How low can the lattice energy of rigid-ion MnMoO₄ be, over all crystal structures?

Ions are modelled as classical hard spheres with central point charges: Mn²⁺ of radius 0.85 Å, Mo⁶⁺ of radius 0.45 Å and O²⁻ of radius 1.4 Å. Two ions that don't overlap have the energy Z_i Z_j/r, with r in Å, so the unit is e²/(4πε₀ Å), about 14.4 eV. The radii only define a model, which needn't reproduce a real compound. Bound E₀, the infimum of the Ewald energy per formula unit over all periodic arrangements with the composition MnMoO₄, at any density and with any cell.

Bounds are rounded outwards (lower ones down, upper ones up), and the separate crystals' energies up. Gaps come from the printed bounds, as does the final percentage saved, which is rounded up.

Onsager spreads each charge over its ion's surface. By Newton's theorem no pair energy changes, and the total with the self-energies Z²/(2R) is a nonnegative field energy. So E₀ ≥ −(4/0.85 + 36/0.45 + 16/1.4)/2 ≈ −(4.7059 + 80 + 11.4286)/2 ≥ −48.1. Shells of like sign may overlap, since that only lowers their repulsion. So the cations' shells can grow by δ if the anions' shrink by δ. The best δ solves 4/(0.85 + δ)² + 36/(0.45 + δ)² = 16/(1.4 − δ)², and δ = 0.67 gives E₀ ≥ −(4/1.52 + 36/1.12 + 16/0.73)/2 ≈ −(2.6316 + 32.1429 + 21.9178)/2 ≥ −28.35.

The contact distances are Mn–Mn 1.7, Mn–Mo 1.3, Mn–O 2.25, Mo–Mo 0.9, Mo–O 1.85, O–O 2.8, and the radius ratios are 0.61 and 0.32. Each structure type (or its antitype) below has its free parameters tuned within a range and is shrunk until ions touch. Only the nearest shells are listed.
type | O around Mn | O around Mo | touching, to 0.5% | volume (Å³) | E, at most
TlAlF₄ (c/a = 1.72) | 8 at 3.15, 8 at 3.94 | 6 at 1.98, 16 at 4.43 | O–O | 107 | −20.40
zircon (c/a = 0.95) | 4 at 2.25, 4 at 2.96 | 4 at 1.85, 4 at 3.45 | Mn–O, Mo–O | 94.9 | −20.33
The first is P4/mmm with a = 3.963 and c/a = 1.721, Mn at (1/2, 1/2, 1/2), Mo at (0, 0, 0), O at (0, 1/2, 0) and (0, 0, 0.29). Separate crystals, MnO (rock salt type, −3.106) + MoO₃ (ReO₃ type, −18.089), give −21.19, which is lower.
The TlAlF₄ type lies 7.95 above the better smearing bound. No shells overlap in it, so all of that is field energy.

More generally, replace each pair energy by a smooth h_ij(r) that is no larger beyond contact. If the matrix of Fourier transforms ĥ_ij(k) is positive semidefinite, the sum of h over all pairs and self-pairs is a sum of squares over k, so E₀ ≥ −[h_MnMn(0) + h_MoMo(0) + 4h_OO(0)]/2. A semidefinite program takes h_ij as a Gaussian-smoothed pair energy plus a polynomial in r² times a Gaussian, and interval arithmetic verifies it. Its dual is the relaxed optimum, a set of neighbour shells (uncertified, and counted only above 0.02 neighbours) that no crystal need have. Gaps are relative to the best lattice energy found.
method | O touching Mn | O touching Mo | h_MnMn(0), h_MoMo(0), h_OO(0) | lower bound | gap | seconds (per Gaussian width)
ionic radii | – | – | 4.706, 80.000, 2.857 | −48.1 | 127% | –
shifted radii | – | – | 2.632, 32.143, 5.479 | −28.35 | 34% | –
degree 3 | 2.01 | 7.46 | 1.989, 22.357, 5.596 | −23.37 | 10% | 0.3
degree 7 | 2.2 | 6.96 | 2.026, 22.837, 5.238 | −22.91 | 8.1% | 0.6
degree 15 | 2.23 | 6.88 | 2.020, 22.778, 5.231 | −22.87 | 7.9% | 1.5
degree 23 | 2.23 | 6.88 | 2.020, 22.778, 5.231 | −22.87 | 7.9% | 2.9
So −22.87 ≤ E₀ ≤ −21.19.

nearest shells | relaxed optimum | TlAlF₄ type
Mn around Mn | 6.75 at 5.33, 2.41 at 6.80 | 4 at 3.96, 4 at 5.61
Mo around Mn | 2.42 at 3.97, 1.3 at 6.40 | 8 at 4.41, 16 at 7.13
O around Mn | 2.23 at 2.25, 7.82 at 4.26 | 8 at 3.15, 8 at 3.94
Mo around Mo | 7.43 at 3.59, 7.05 at 4.46 | 4 at 3.96, 4 at 5.61
O around Mo | 6.88 at 1.85, 28.9 at 3.87 | 6 at 1.98, 16 at 4.43
O around O | 12.2 at 2.80, 13.6 at 4.28 | 6 at 2.80, 0.5 at 2.86
Without the hard cores between like charges, the bound falls to −25.44, and the optimum has O–O pairs at 1.94.

So forming MnMoO₄ from the separate crystals above can save at most 8.0% of their lattice energy.